Band minimum with Rashba spin–orbit coupling, in a rectangular lattice with plane group p2mg

A spin-½ particle in the infinite plane has H = p² + 0.6 p₁σy − 0.6 p₂σx + V, where p₁ and p₂ are the components of −i∇ along ∇x and across it (on the side of ∇y), and

V = 2.5 C₁ + 3 C₂
C₁ = sin x sin y
C₂ = cos 2x cos y

The coordinates are the phases bᵢ·r of the cell's reciprocal basis, so ∇² = ∂x² + 2∂y², with energies in units of ħ²b₁²/2m. Reciprocal vectors G = (h, j) have integer entries, and |G|² = h² + 2j². Bound its least energy E₁ over all Bloch vectors.

Bounds are rounded outwards (lower ones down, upper ones up), and squared distances are rounded up. Percentages come from the printed numbers.

Term by term V ≥ −(2.5×1 + 3×1) = −5.5, and subdividing the cell proves V ≥ v = −3.91. First bound E₀, the least energy of p² + V, whose eigenfunction is positive and so fully symmetric.

function | t = p² | mean square
f₁ = 1 | 0 | 1
f₂ = sin x sin y | 3 | 1/4
f₃ = cos 2x | 4 | 1/2
f₄ = cos 2x cos y | 6 | 1/4
f₅ = cos 2y | 8 | 1/2
f₆ = sin x sin 2y | 9 | 1/4
f₇ = cos 2x cos 2y | 12 | 1/4
f₈ = sin 3x sin 2y | 17 | 1/4

C₁f₁ = f₂
C₂f₁ = f₄
Vf₁ = 2.5 f₂ + 3 f₄
C₁f₂ = (1/4) f₁ − (1/4) f₃ − (1/4) f₅ + (1/4) f₇
C₂f₂ = −(1/4) f₆ + (1/4) f₈
Vf₂ = 0.625 f₁ − 0.625 f₃ − 0.625 f₅ − 0.75 f₆ + 0.625 f₇ + 0.75 f₈

Orthogonal to f₁ and f₂, p² + V ≥ t + v ≥ 2 − 3.91 = −1.91. So E = −1.911 is a lower bound if the Schur complement of p² + V − E on f₁ and f₂ is nonnegative. Each other function lowers that by at most the product of its couplings over t + v − E, which leaves [[a, b], [b, c]], with
a = 1.911 − 2.25/4.001 ≥ 1.3486
c = 1.22775 − 0.1953125/2.001 − 0.1953125/6.001 − 0.140625/7.001 − (25/256)/10.001 − 0.140625/15.001 ≥ 1.0583
b = 0.625
As a > 0 and ac ≥ b², E₀ ≥ −1.911. From above, f₁ + u f₂ has energy (1.25 u + 0.75 u²)/(1 + 0.25 u²), and u = −0.72 gives E₀ ≤ −0.452. More functions give −0.8037 ≤ E₀ ≤ −0.8036.

Without V the least energy is min [p² − 0.6 |p|] = −0.09, so E₁ ≥ −4.000. Multiplying the minimizing spinor plane wave by that eigenfunction gives E₁ ≤ E₀ − 0.09 ≤ −0.893. Completing squares, H = (p₁ + 0.3σy)² + (p₂ − 0.3σx)² − 0.18 + V. A gauge field, even a matrix one, can't bring the kinetic energy below that of the spinor's modulus, so this diamagnetic inequality gives E₁ ≥ E₀ − 0.18 ≥ −0.984. Or give a share s of p² to the spin terms and the rest to V, and add the two parts' least energies. These rows include the best of s = 0.1, 0.2, …, 0.9:

s | spin part ≥ | lattice part ≥ | E₁ ≥
0.1 | −0.900 | −0.876 | −1.776
0.3 | −0.300 | −1.065 | −1.365
0.5 | −0.180 | −1.348 | −1.528

V's symmetries, with the spin turned to match, and time reversal leave 1/4 of the zone, a quadrilateral with corners Γ = (0, 0), X = (1/2, 0), Y = (0, 1/2) and S = (1/2, 1/2). Keep 214 spinor waves, and use H ≥ p² − 0.6 |p| − 3.91 on the rest, with |p| ≥ |G| − max |k|, in a Schur complement at energy 0.8, to get a lower matrix. Cut the domain into cells, and let μ be the lower matrix's least eigenvalue at k, which is at most the lowest band there. For any point c, μ − |k − c|² is concave in k, so its least value at the corners bounds the whole cell. With rounded entries, eight triangles give E₁ ≥ −0.957:

corners | μ there | c | squared distance to c | least difference
Γ, (0, 1/4), (1/4, 1/4) | −0.870, −0.923, −0.913 | (0.1, 0.18) | 0.075, 0.020, 0.033 | −0.946
Γ, (1/4, 0), (1/4, 1/4) | −0.870, −0.928, −0.913 | (0.24, 0.11) | 0.082, 0.025, 0.040 | −0.953
(0, 1/4), Y, (1/4, 1/4) | −0.923, −0.851, −0.913 | (0.1, 0.3) | 0.015, 0.090, 0.028 | −0.941
(1/4, 0), (3/8, 1/8), (1/4, 1/4) | −0.928, −0.920, −0.913 | (0.25, 0.11) | 0.025, 0.017, 0.040 | −0.953
(1/4, 0), X, (3/8, 1/8) | −0.928, −0.906, −0.920 | (0.33, 0.04) | 0.010, 0.033, 0.017 | −0.939
(1/4, 1/4), Y, S | −0.913, −0.851, −0.763 | (0.17, 0.33) | 0.020, 0.087, 0.167 | −0.938
(1/4, 1/4), X, (1/2, 1/4) | −0.913, −0.906, −0.867 | (0.37, 0.13) | 0.044, 0.051, 0.046 | −0.957
(1/4, 1/4), (1/2, 1/4), S | −0.913, −0.867, −0.763 | (0.28, 0.27) | 0.002, 0.050, 0.155 | −0.918

Ritz's value at about (0.307, 0), found by the bisection below, gives E₁ ≤ −0.929857. The slack is the distance to the best upper bound, as a share of E₀ − E₁ ≈ 0.126. Now bisect the worst cell repeatedly, each half keeping its parent's bound if that is better. Here the corner values and distances aren't rounded.

method | E₁ ≥ | slack | time
diamagnetic | −0.984 | 43% | –
sharing, s = 0.3 | −1.365 | 345% | –
two triangles | −1.016 | 68% | 0.1 s
eight triangles | −0.957 | 22% | 0.6 s
30 triangles | −0.9316 | 1.4% | 2.0 s
120 triangles | −0.929858 | 0.00079% | 7.7 s

So −0.929858 ≤ E₁ ≤ −0.929857. At Γ the band is at least −0.870, so the minimum isn't there. The spin terms gain between 1.40 and 1.41 times what they do without V. At other couplings:

spin–orbit terms times | E₀ − E₁ | without V | a near-best k
0.5 | [0.031, 0.032] | 0.023 | (0.15, 0)
1 | [0.126, 0.127] | 0.090 | (0.31, 0)
1.5 | [0.289, 0.290] | 0.203 | (0.43, 0)